A trapped atom with Weyl spin–orbit coupling

A spin-½ particle in three continuum dimensions has H = ½p² + ½r² + ½σ·p + ½σ·L, with Pauli matrices σ and ħ = m = 1. Enclose E, the third level of total angular momentum J = 1/2.

Bounds, including intermediate ones, are rounded outwards (lower ones down, upper ones up). Relative gaps come from the printed numbers.

The oscillator states (n, ℓ) in this sector have ℓ = 0 or 1, and energy 2n + ℓ + 3/2. On them σ·L = 0 and −2. The term in σ·p joins (n, 0) to (n, 1), with the squared element 0.25(n + 3/2), and (n, 1) to (n + 1, 0), with 0.25(n + 1). The sector is a chain with energies aᵢ and bonds bᵢ from i to i + 1:
i | n, ℓ | aᵢ | bᵢ²
0 | 0, 0 | 1.5 | 0.375
1 | 0, 1 | 1.5 | 0.25
2 | 1, 0 | 3.5 | 0.625
3 | 1, 1 | 3.5 | 0.5
4 | 2, 0 | 5.5 | 0.875
5 | 2, 1 | 5.5 | 0.75
6 | 3, 0 | 7.5 | 1.125
7 | 3, 1 | 7.5 | 1
8 | 4, 0 | 9.5 | 1.375
9 | 4, 1 | 9.5 | 1.25

Cutting the chain gives upper bounds. For lower bounds, Cauchy–Schwarz trades each bond b of the tail for shifts −w and −b²/w of its two sites. If the tail then stays above ε, there are at most as many levels below ε as negative pivots dᵢ = aᵢ − ε − bᵢ²/dᵢ₊₁.

Keep 4 sites, with w alternating between 0.21 and 0.34 from b₃ on. Site 4 becomes 5.5 − 0.34 − 0.5/0.21 ≥ 2.77, and site 5 becomes 5.5 − 0.21 − 0.875/0.34 ≥ 2.71. Every two sites these rise by 0.81 and 1.3. At ε = 2.70:
  d₃ = 0.8 − 0.21 ≈ 0.590
  d₂ = 0.8 − 0.625/0.590 ≈ −0.2593
  d₁ = −1.2 + 0.25/0.2593 ≈ −0.236
  d₀ = −1.2 + 0.375/0.236 ≈ 0.39
With two negative pivots, E ≥ 2.70. The plain cut at ε = 2.83 has
  d₃ = 0.67
  d₂ = 0.67 − 0.625/0.670 ≈ −0.2628
  d₁ = −1.33 + 0.25/0.2628 ≈ −0.379
  d₀ = −1.33 + 0.375/0.379 ≈ −0.34
With three negative pivots, E ≤ 2.83.

Keep 8 sites, with w alternating between 0.16 and 0.21 from b₇ on. Site 8 becomes 9.5 − 0.21 − 1/0.16 ≥ 3.0400000, and site 9 becomes 9.5 − 0.16 − 1.375/0.21 ≥ 2.7923809. Every two sites these rise by 0.44 and 0.81. At ε = 2.7106097:
  d₇ = 4.7893903 − 0.16 ≈ 4.62939
  d₆ = 4.7893903 − 1.125/4.62939 ≈ 4.546378
  d₅ = 2.7893903 − 0.75/4.546378 ≈ 2.6244238
  d₄ = 2.7893903 − 0.875/2.6244238 ≈ 2.45598378
  d₃ = 0.7893903 − 0.5/2.45598378 ≈ 0.585805894
  d₂ = 0.7893903 − 0.625/0.585805894 ≈ −0.277516002
  d₁ = −1.2106097 + 0.25/0.277516002 ≈ −0.30976075
  d₀ = −1.2106097 + 0.375/0.30976075 ≈ 0.0000020
With two negative pivots, E ≥ 2.7106097. The plain cut at ε = 2.7106115 has
  d₇ = 4.7893885
  d₆ = 4.7893885 − 1.125/4.79 ≈ 4.5545
  d₅ = 2.7893885 − 0.75/4.5545 ≈ 2.624716
  d₄ = 2.7893885 − 0.875/2.624716 ≈ 2.4560191
  d₃ = 0.7893885 − 0.5/2.4560191 ≈ 0.58580702
  d₂ = 0.7893885 − 0.625/0.58580702 ≈ −0.27751575
  d₁ = −1.2106115 + 0.25/0.27751575 ≈ −0.30976173
  d₀ = −1.2106115 + 0.375/0.30976173 ≈ −0.0000036
With three negative pivots, E ≤ 2.7106115.

In exact arithmetic, with gaps relative to the oscillator energy 1:
sites | first w | lower | upper | relative gap | seconds
3 | 1.2 | 2.6 | 3.7 | 1.1 | 0.03
4 | 0.21 | 2.70 | 2.83 | 0.13 | 0.03
5 | 0.34 | 2.710 | 2.724 | 0.014 | 0.03
6 | 0.17 | 2.71058 | 2.71149 | 9.1e-4 | 0.03
8 | 0.16 | 2.7106097 | 2.7106115 | 1.8e-6 | 0.04
10 | 0.15 | 2.7106098349 | 2.7106098362 | 1.3e-9 | 0.04

The eigenstate's weights on sites 0 to 7 are about 0.0233, 0.0911, 0.2959, 0.5390, 0.0447, 0.0057, 2.1e-4 and 1.1e-5 (uncertified).

The lowest level at four values of J:
J | without σ·p | lower | upper
1/2 | 1.5 | 0.83383 | 0.83384
3/2 | 2 | 1.50276 | 1.50277
5/2 | 2.5 | 2.07568 | 2.07569
7/2 | 3 | 2.61541 | 2.61542
Of these, J = 1/2 is the lowest.